Lower bounds from smaller clusters, for charges (+1, −1, −2, +2) of masses (5, 3, 2, 1)

Four point charges move in continuous three-dimensional space, with H = Σ pᵢ²/2mᵢ + Σᵢ<ⱼ qᵢqⱼ/rᵢⱼ and ħ = 1. Particles 1 to 4 have charges +1, −1, −2, +2 and masses 5, 3, 2, 1. E is the bottom of the spectrum, at zero total momentum. Labels such as 12 name groups of particles. Bound E by splitting H.

Bounds are rounded outwards (lower ones down, upper ones up). Gaps, and percentages of them, come from the printed numbers.

If H is split into pieces, E is at least the sum of their ground energies. An attraction −g/r with kinetic energy νk²/2, where the momentum k is conjugate to the separation, has the ground energy −g²/(2ν). An isolated pair has ν = 1/mᵢ + 1/mⱼ:
attracting pairs | g | ν | energy alone
12 | 1 | 8/15 | −0.9375
13 | 2 | 0.7 | −20/7
24 | 2 | 4/3 | −1.5
34 | 4 | 1.5 | −16/3

Drop the repulsions (14, 23) and divide each particle's kinetic energy equally among its attractions. Rounded down, the pairs get ν₁₂ = 4/15; ν₁₃ = 0.35; ν₂₄ = 2/3; ν₃₄ = 0.75, so E ≥ −½[1/(4/15) + 4/0.35 + 4/(2/3) + 16/0.75] ≥ −21.256. Better, particle 1 gives 0.37 to 12 and 0.63 to 13; 2 gives 0.46 to 12 and 0.54 to 24; 3 gives 0.65 to 13 and 0.35 to 34; 4 gives 0.27 to 24 and 0.73 to 34. Then ν₁₂ = 0.2273; ν₁₃ = 0.451; ν₂₄ = 0.45; ν₃₄ = 0.905, and E ≥ −½[1/0.2273 + 4/0.451 + 4/0.45 + 16/0.905] ≥ −19.919.

At zero total momentum p₁ can be eliminated, and any combination Σcₙpₙ with cⱼ − cᵢ = 1 (and c₁ = 0) is conjugate to the separation of i and j. A semidefinite program picks
k₁₂ = p₂ + 0.29p₃ + 0.42p₄, ν₁₂ = 0.312
k₁₃ = 0.36p₂ + p₃ + 0.63p₄, ν₁₃ = 0.555
k₂₄ = −0.41p₂ + 0.15p₃ + 0.59p₄, ν₂₄ = 0.74
k₃₄ = 0.13p₂ − 0.28p₃ + 0.72p₄, ν₃₄ = 1.273
To three decimals, Σνk² is 0.53p₂² + 0.698p₃² + 1.193p₄² + 0.397p₂·p₃ + 0.394p₂·p₄ + 0.393p₃·p₄, and twice the kinetic energy is 0.533p₂² + 0.7p₃² + 1.2p₄² + 0.4p₂·p₃ + 0.4p₂·p₄ + 0.4p₃·p₄. Unrounded, the latter minus the former is positive semidefinite. So E ≥ −½[1/0.312 + 4/0.555 + 4/0.74 + 16/1.273] ≥ −14.194.

A triple can also keep part of a repulsion. Each takes a positive part of the kinetic form, which fixes its three ν (rounded here, with their shares of the isolated values; the rest of each is spent in triples that lack that pair). Its energy is at least inf (hφ)/φ for its Hamiltonian h and any φ > 0 (Barta). Here log φ is a polynomial of 255 terms in compactified distances, and Bernstein expansions verify the infimum. With optimized shares:
123: potential −0.67/r₁₂ − 0.36/r₁₃ + 0.42/r₂₃, with ν₁₂ = 0.3070 (58%), ν₁₃ = 0.1417 (20%), ν₂₃ = 0.0815 (9.8%). Its pair 12 alone would have −0.7311, and the triple is above −0.7355.
124: potential −0.33/r₁₂ − 0.22/r₂₄ + 0.18/r₁₄, with ν₁₂ = 0.1766 (33%), ν₂₄ = 0.1665 (12%), ν₁₄ = 0.0081 (0.68%). Its pair 12 alone would have −0.3083, and the triple is above −0.3502.
134: potential −1.64/r₁₃ − 2.24/r₃₄ + 1.82/r₁₄, with ν₁₃ = 0.5388 (77%), ν₃₄ = 0.7870 (52%), ν₁₄ = 0.2739 (23%). Its pair 34 alone would have −3.188, and the triple is above −3.2079.
234: potential −1.78/r₂₄ − 1.76/r₃₄ + 1.58/r₂₃, with ν₂₄ = 0.9481 (71%), ν₃₄ = 0.7099 (47%), ν₂₃ = 0.0944 (11%). Its pair 34 alone would have −2.182, and the triple is above −2.4303.
So E ≥ −0.7355 − 0.3502 − 3.2079 − 2.4303 ≥ −6.724.

From above, 200 correlated Gaussians give E ≤ −6.300, in ball arithmetic. Relative to that energy:
pieces | E ≥ | gap | seconds
pairs, equal shares | −21.256 | 237% | –
pairs, tuned shares | −19.919 | 216% | –
pairs, mixed momenta | −14.194 | 125% | 0.03
triples | −6.724 | 6.7% | 76
Thus −6.724 ≤ E ≤ −6.300, from the row for triples. Triples close 95% of the gap that pairs leave.

The rest is uncertified. The triples' own trial energies add up to −6.685, so up to about 9.2% of their gap comes from bounding them, and the rest from the splitting. With the repulsions dropped, the best triples would give about −13.8. In the Gaussian state the repulsion is 1.76 (14) and 1.59 (23), or 42% of the pairs' gap of 7.894. Each triple's mean in that state exceeds its bound. The last column is the loss, relative to |E|, of the best splitting without that triple and its copies.
triple | mean | excess, over all copies | loss without it
123 | −0.6855 | 0.0500 | 1.9%
124 | −0.3071 | 0.0431 | 0.54%
134 | −3.0706 | 0.1373 | 38%
234 | −2.2377 | 0.1926 | 30%

The relaxations' optimal ⟨1/r⟩, beside the Gaussian state's:
pairs | coupling | pairs' optimum | triples' optimum | Gaussians
12 | −1 | 3.21 | 1.8 | 1.70
13 | −2 | 3.60 | 1.8 | 1.21
14 | +2 | dropped | 1.0 | 0.881
23 | +2 | dropped | 0.97 | 0.795
24 | −2 | 2.70 | 1.3 | 0.865
34 | −4 | 3.14 | 2.3 | 2.52